Random isotopes in a harmonic hexagonal close-packed lattice: the zero-point energy

Atoms of mass 1 on the infinite hexagonal close-packed lattice have one displacement x each. A site has 6 in-plane bonds and 6 interlayer bonds. A bond costs ½K(x_i − x_j)², with K = 4 (in-plane) and 1 (interlayer). Independently, with probability 2/3, each atom has its mass multiplied by 1/2.
Bound the quantum ground-state energy per atom, e, with ħ = 1.

Bounds and ranges, including those in percent, are rounded outwards (lower ends down, upper ends up). Gaps and other percentages come from the printed bounds.

Let ξ = 1 or 2 be the factor on an atom's inverse mass, so that ξ_k = ⟨ξᵏ⟩ = 5/3, 3, 17/3, 11. With D the force-constant matrix in mass-weighted coordinates, e = ½ tr √D per atom. This is 2.684923 to 2.684969 if every ξ = 1, and 3.797055 to 3.797119 if every ξ = 2. It is jointly concave in the ξ's and, as a trace norm, jointly convex in their square roots. By Jensen's inequality, the uniform crystal with ξ = 5/3 gives e ≤ 3.46628, and that with ξ = 1.628 ≤ ⟨√ξ⟩² gives e ≥ 3.42577. The latter is also the energy of two pure domains, up to rounding, and in that form e ≥ 1/3 × 2.684923 + 2/3 × 3.797055 ≥ 3.42634.

At most μ₀ = 1 mode per atom can have ω > 0. The moments μ_k = tr Dᵏ per atom are sums over closed walks on the atoms. Staying has the weight 30/m, and stepping along a bond −K/m. Using one atom j times brings a factor ξ_j:
μ₁ = 30ξ₁ = 50
μ₂ = 900ξ₂ + 102ξ₁² = 8950/3
μ₃ = 27000ξ₃ + 9180ξ₁ξ₂ − 912ξ₁³ = 1752100/9
μ₄ = 810000ξ₄ + 367200ξ₁ξ₃ + 185142ξ₂² − 91716ξ₁²ξ₂ + 9624ξ₁⁴ = 360564406/27

Now 2e sums ω over the modes, and μ_k sums ω²ᵏ. By Hölder's inequality, e ≤ ½√(μ₀μ₁) ≤ 3.5356 and e ≥ ½√(μ₁³/μ₂) ≥ 3.2364. Polynomials that are nonnegative for ω ≥ 0 and have no odd power beyond ω, summed over the modes, do better:
(ω − 5)²(ω − 8)²(ω² + 26ω + 209) = ω⁶ − 218ω⁴ + 26601ω² − 175760ω + 334400 ≥ 0, so 351520e ≤ 334400μ₀ + 26601μ₁ − 218μ₂ + μ₃, or e ≤ 3.4387.
ω(ω − 6)²(ω − 9)²(31ω³ + 930ω² + 9999ω + 40500) = 31ω⁸ − 7578ω⁶ + 698463ω⁴ − 36452916ω² + 118098000ω ≥ 0, so 236196000e ≥ 36452916μ₁ − 698463μ₂ + 7578μ₃ − 31μ₄, or e ≥ 3.3877.

Such polynomials with n double roots need the moments up to μ_2n, and the best roots are Gauss nodes. The moments are exact, from an expansion in the fluctuations of ξ with the listed number of terms.
n | μ_2n/μ_(2n−1) | terms | e ≥ | e ≤ | gap/upper bound | seconds from n − 1 to n
2 | 68.6 | 1700 | 3.395 | 3.438 | 1.3% | 0.006
3 | 72.2 | 25124 | 3.4177 | 3.4302 | 0.36% | 0.04
4 | 74.0 | 343678 | 3.42366 | 3.42839 | 0.14% | 0.6
The moments haven't caught up with the lower bound from uniform crystals, and 3.42634 ≤ e ≤ 3.42839.

The random mixture lies at most 0.060% above two pure domains. At other probabilities, with n = 3 or the domains for the lower bound:
probability | μ₁ | μ₂ | e ≥ | e ≤ | excess over domains
0.1 | 33 | 1293.42 | 2.7961 (domains) | 2.7993 | at most 0.12%
0.25 | 37.5 | 1734.375 | 2.9629 (domains) | 2.9668 | at most 0.13%
0.5 | 45 | 2479.5 | 3.2409 (domains) | 3.2452 | at most 0.13%
0.75 | 52.5 | 3237.375 | 3.5190 (domains) | 3.5225 | at most 0.099%
0.9 | 57 | 3698.22 | 3.68584 (domains) | 3.68846 | at most 0.072%